The fourth gap of the optical superlattice 10 cos 2x − 12 cos 4x

An atom on the infinite line has H = −d²/dx² + V with V = 10 cos 2x − 12 cos 4x, of period π, in recoil units. Bound the gap between bands 4 and 5.

Bounds are rounded outwards (lower ones down, upper ones up). Percentages, and bounds on the gap for this V, come from the printed numbers.

V is even, so by Floquet theory gap n lies between the levels aₙ and bₙ that grow out of cos nx and sin nx. Here they are a₄ and b₄, of period π. Adding the amplitudes gives V ≥ v = −22.

a₄ is the third level among 1, cos 2x, cos 4x, …, where
V × 1 = 10 cos 2x − 12 cos 4x
V cos 2x = 5 − 6 cos 2x + 5 cos 4x − 6 cos 6x
V cos 4x = −6 + 5 cos 2x + 5 cos 6x − 6 cos 8x
V cos 6x = −6 cos 2x + 5 cos 4x + 5 cos 8x − 6 cos 10x
V cos 8x = −6 cos 4x + 5 cos 6x + 5 cos 10x − 6 cos 12x
Twice the mean of f(H − E)g, for f and g up to cos 8x, is the matrix

  [−2E, 10, −12, 0, 0]
  [10, −2 − E, 5, −6, 0]
  [−12, 5, 16 − E, 5, −6]
  [0, −6, 5, 36 − E, 5]
  [0, 0, −6, 5, 64 − E]

At E = 18.049 its pivots in Gaussian elimination (exact in sign) are −36.1, −17.3, 2.10, 10.8 and −0.00586. As three are negative, min–max gives a₄ < 18.049. On the omitted waves H − E ≥ q² + v − E, where q ≥ 10 is the wave number. So the Schur complement is at least the matrix minus Σ uuᵀ/(q² + v − E), with u each wave's column of couplings. For the lower bound take E = 17.966:

omitted | u | denominator
cos 10x | (0, 0, 0, −6, 5) | 100 − 22 − 17.966 = 60.034
cos 12x | (0, 0, 0, 0, −6) | 144 − 22 − 17.966 = 104.034

The entries that change are
(4, 4): 18.034 − 36/60.034 ≈ 17.43434
(4, 5): 5 + 30/60.034 ≈ 5.49972
(5, 5): 46.034 − 25/60.034 − 36/104.034 ≈ 45.27153

The pivots become −35.9, −17.2, 2.20, 10.7 and 0.0399. As only two are negative, a₄ ≥ 17.966.

b₄ is the second level among sin 2x, sin 4x, sin 6x, …, where
V sin 2x = 6 sin 2x + 5 sin 4x − 6 sin 6x
V sin 4x = 5 sin 2x + 5 sin 6x − 6 sin 8x
V sin 6x = −6 sin 2x + 5 sin 4x + 5 sin 8x − 6 sin 10x
V sin 8x = −6 sin 4x + 5 sin 6x + 5 sin 10x − 6 sin 12x
V sin 10x = −6 sin 6x + 5 sin 8x + 5 sin 12x − 6 sin 14x
Up to sin 10x the matrix is

  [10 − E, 5, −6, 0, 0]
  [5, 16 − E, 5, −6, 0]
  [−6, 5, 36 − E, 5, −6]
  [0, −6, 5, 64 − E, 5]
  [0, 0, −6, 5, 100 − E]

At E = 18.106 its pivots are −8.11, 0.978, 20.6, 0.929 and −2.74. As two are negative, b₄ < 18.106. For the lower bound take E = 18.099:

omitted | u | denominator
sin 12x | (0, 0, 0, −6, 5) | 144 − 22 − 18.099 = 103.901
sin 14x | (0, 0, 0, 0, −6) | 196 − 22 − 18.099 = 155.901

The entries that change are
(4, 4): 45.901 − 36/103.901 ≈ 45.5545
(4, 5): 5 + 30/103.901 ≈ 5.2887
(5, 5): 81.901 − 25/103.901 − 36/155.901 ≈ 81.4295

The pivots become −8.10, 0.988, 20.6, 1.09 and 4.61. As only one is negative, b₄ ≥ 18.099.

So 0.05 ≤ b₄ − a₄ ≤ 0.14. With other numbers of waves in each sector:

waves | a₄ | b₄ | uncertainty/gap | time
3 | [13.5, 19.9] | [17.5, 18.8] | 6743% | 2 ms
4 | [17.2, 19.0] | [18.095, 18.119] | 1597% | 2 ms
5 | [17.966, 18.049] | [18.0998, 18.1056] | 78% | 2 ms
6 | [17.9850, 17.9948] | [18.100823, 18.100908] | 8.7% | 2 ms
7 | [17.98661, 17.98689] | [18.1008317, 18.1008393] | 0.25% | 2 ms
8 | [17.986646, 17.986661] | [18.10083241, 18.10083250] | 0.013% | 2 ms
9 | [17.98664791, 17.98664814] | [18.10083241, 18.10083243] | 0.00022% | 2 ms

The gap therefore lies in [0.11418427, 0.11418452].

Perturbatively, a₄ − b₄ is about twice the amplitude for scattering from wave number −4 to 4. Keeping only forward steps:
−4 → −2 → 0 → 2 → 4: 5×5×5×5/(12×16×12) ≈ 0.27127
−4 → −2 → 0 → 4: 5×5×(−6)/(12×16) ≈ −0.78125
−4 → −2 → 2 → 4: 5×(−6)×5/(12×12) ≈ −1.0417
−4 → 0 → 2 → 4: (−6)×5×5/(16×12) ≈ −0.78125
−4 → 0 → 4: (−6)×(−6)/16 ≈ 2.2500
Twice their sum is about −0.166, which is 1.45 times the true value.

Changing one amplitude:

amplitude of cos 4x | a₄ − b₄
12 | [5.71, 5.72]
0 | [0.448, 0.449]
−6 | [−0.777, −0.776]
−12 | [−0.115, −0.114]
−24 | [3.80, 3.81]
−36 | [8.87, 8.88]

The change of sign proves that gap 4 closes for some amplitude between −6 and 0 and between −24 and −12.